Forces and potentials from energy bounds for ¹A₁′, ³E₁′ and ¹E₁′ in He₅⁸⁺ (regular pentagon, R = 1.25 bohr)

Two electrons move in the continuum around fixed nuclei: He(1), He(2), He(3), He(4) and He(5) go round a regular pentagon of side R, where R = 1.25. In atomic units Ĥ = h₁ + h₂ + 1/r₁₂, with h = −∇²/2 − 2/r_He(1) − 2/r_He(2) − 2/r_He(3) − 2/r_He(4) − 2/r_He(5). Energies omit the nuclear repulsion, 5·4/1.25 + 5·4/2.0225 ≈ 25.889. The point group is D5h, with He(1) at (1.06, 0, 0) and the others placed by symmetry. In each of the sectors ¹A₁′ (totally symmetric), ³E₁′ (transforming like x) and ¹E₁′, the levels are E₀ ≤ E₁ ≤ …, with each multiplet counted once. What does an enclosure of E₀ prove about the exact state?

Bounds are rounded outwards (lower ones and ρ down, upper ones up), and the factor 2λ + 2c − s is rounded up. Relative widths come from the printed numbers.

Certified lower bounds on the levels of h include −8.201 (1a₁′), −7.159 (1e₁′), −5.747 (1e₂′) and −4.744 (2a₁′). Their sums bound the levels of Ĥ, as the repulsion is positive. Bazley's projection, 1/r₁₂ ≥ (Q r₁₂ Q)⁻¹ with Q spanned by the pairs of 23 orbitals, restores part of it:

sector | some low configurations without repulsion | Bazley's E₀ ≥ | Bazley's E₁ ≥
¹A₁′ | (1a₁′)² −16.402, (1e₁′)² −14.318, 1a₁′ 2a₁′ −12.945 | −15.545 | −13.431
³E₁′ | 1a₁′ 1e₁′ −15.360, 1e₁′ 1e₂′ −12.906, 1e₁′ 2a₁′ −11.903 | −14.740 | −12.245
¹E₁′ | 1a₁′ 1e₁′ −15.360, 1e₁′ 1e₂′ −12.906, 1e₁′ 2a₁′ −11.903 | −14.376 | −12.139

A normalized ψ of K correlated Gaussians has λ = ⟨Ĥ⟩ and r = (Ĥ − λ)ψ. Even with half its kinetic energy, h is certified to stay above −10.9. So with T the electrons' kinetic energy and any s > 0, Ĥ + c ≥ (T + s)/2 for c = 21.8 + s/2. Given ρ ≤ E₁ and μ ≥ ⟨r|(Ĥ + c)⁻¹|r⟩, the weighted Temple inequality bounds λ − E₀ by ε = μ(ρ + c)/(ρ − λ). Where Bazley's bound on E₀ is closer, ε is the distance to that. The part χ of ψ orthogonal to the exact state lies above ρ and has ⟨χ|Ĥ − E₀|χ⟩ ≤ ε, so ‖χ‖² ≤ b = ε/(ρ − λ) and ⟨χ|T|χ⟩ ≤ τ = 2ε + (2λ + 2c − s)b. By hydrogen's inequality ⟨χ|1/r|χ⟩ ≤ ‖χ‖‖∇χ‖, its 1/r₁₂ is at most √(bτ), and its Σ1/r over both electrons twice that. For an operator A ≥ 0, √⟨A⟩ obeys the triangle inequality, so the exact mean lies between the two values (√⟨ψ|A|ψ⟩ ± √⟨χ|A|χ⟩)², once the larger is divided by 1 − b. Each step is rounded outwards, with μ covering the rounding of λ, and each ± has one more unit in its last digit for the rounding of the root before it. Each Σ1/r is averaged over equivalent centres.

¹A₁′ has ρ = −13.431, s = 5 and c = 24.3. Some smaller bases give:

K | λ | μ | ε | b | τ | √(T in ψ) ± √τ | exact T
16 | −15.5177 | 0.00353 | 0.0184 | 0.00882 | 0.148 | 1.872 ± 0.386 | [2.2, 5.2]
32 | −15.51902 | 0.000487 | 0.00254 | 0.00122 | 0.0205 | 1.873 ± 0.145 | [2.9, 4.1]
64 | −15.519192 | 4.61×10⁻⁵ | 0.000240 | 0.000115 | 0.00193 | 1.8729 ± 0.0441 | [3.34, 3.68]

At K = 128 (130 s), λ = −15.5192074 and μ = 5.14×10⁻⁶. Rounding up, ε = 0.0000268, b = 0.0000268/2.0882074 = 1.29×10⁻⁵, τ = 2·0.0000268 + 12.57·1.29×10⁻⁵ = 0.000216 and √(bτ) = 5.28×10⁻⁵.

A | mean in ψ | its root ± √(bound in χ) | exact mean | relative width
T | 3.50780 | 1.8729 ± 0.0148 | [3.45, 3.57] | 3.4%
1/r₁₂ | 0.809629 | 0.89979 ± 0.00728 | [0.796, 0.823] | 3.3%
Σ1/r_He(1) | 1.98366 | 1.4084 ± 0.0104 | [1.954, 2.014] | 3.0%

³E₁′ has ρ = −12.245, s = 5 and c = 24.3. Some smaller bases give:

K | λ | μ | ε | b | τ | √(T in ψ) ± √τ | exact T
16 | −14.7281 | 0.00602 | 0.0119 | 0.00480 | 0.0918 | 2.149 ± 0.304 | [3.4, 6.1]
32 | −14.73068 | 0.000948 | 0.00460 | 0.00186 | 0.0356 | 2.150 ± 0.190 | [3.8, 5.5]
64 | −14.731022 | 0.000113 | 0.000548 | 0.000221 | 0.00423 | 2.1502 ± 0.0652 | [4.34, 4.91]

At K = 128 (120 s), λ = −14.7310623 and μ = 1.40×10⁻⁵. Rounding up, ε = 0.0000679, b = 0.0000679/2.4860623 = 2.74×10⁻⁵, τ = 2·0.0000679 + 14.14·2.74×10⁻⁵ = 0.000524 and √(bτ) = 0.000120.

A | mean in ψ | its root ± √(bound in χ) | exact mean | relative width
T | 4.62346 | 2.1502 ± 0.0230 | [4.52, 4.73] | 4.5%
1/r₁₂ | 0.61328 | 0.7831 ± 0.0111 | [0.595, 0.631] | 5.9%
Σ1/r_He(1) | 1.99678 | 1.4131 ± 0.0156 | [1.953, 2.042] | 4.5%

¹E₁′ has ρ = −12.139, s = 5 and c = 24.3. Some smaller bases give:

K | λ | μ | ε | b | τ | √(T in ψ) ± √τ | exact T
16 | −14.3069 | 0.0104 | 0.0584 | 0.0270 | 0.522 | 2.118 ± 0.724 | [1.9, 8.4]
32 | −14.31099 | 0.00179 | 0.01003 | 0.00462 | 0.0893 | 2.120 ± 0.300 | [3.3, 5.9]
64 | −14.31167 | 0.000221 | 0.00124 | 0.000571 | 0.0111 | 2.120 ± 0.107 | [4.05, 4.97]

At K = 128 (120 s), λ = −14.311756 and μ = 2.81×10⁻⁵. Rounding up, ε = 0.000158, b = 0.000158/2.172756 = 7.28×10⁻⁵, τ = 2·0.000158 + 14.98·7.28×10⁻⁵ = 0.00141 and √(bτ) = 0.000321.

A | mean in ψ | its root ± √(bound in χ) | exact mean | relative width
T | 4.49640 | 2.1205 ± 0.0377 | [4.33, 4.66] | 7.3%
1/r₁₂ | 0.95699 | 0.9783 ± 0.0181 | [0.921, 0.993] | 7.5%
Σ1/r_He(1) | 1.97652 | 1.4059 ± 0.0255 | [1.90, 2.05] | 7.6%

The total energy E is E₀ ∈ [λ − ε, λ] plus the centres' own [25.8885, 25.8886]. The virial theorem gives the force on a uniform stretch, −R dE/dR = E + ⟨T⟩:

state | E | E + ⟨T⟩ | dE/dR | the frame tends to
¹A₁′ | [10.3692, 10.3694] | [13.8192, 13.9394] | [−11.152, −11.055] | expand
³E₁′ | [11.1573, 11.1576] | [15.6773, 15.8876] | [−12.72, −12.54] | expand
¹E₁′ | [11.5765, 11.5769] | [15.9065, 16.2369] | [−12.99, −12.72] | expand

The exact means are ordered (with overlapping ones in braces) as follows.
T: ¹A₁′ < {¹E₁′, ³E₁′}
1/r₁₂: ³E₁′ < ¹A₁′ < ¹E₁′
Σ1/r_He(1): {¹E₁′, ³E₁′, ¹A₁′}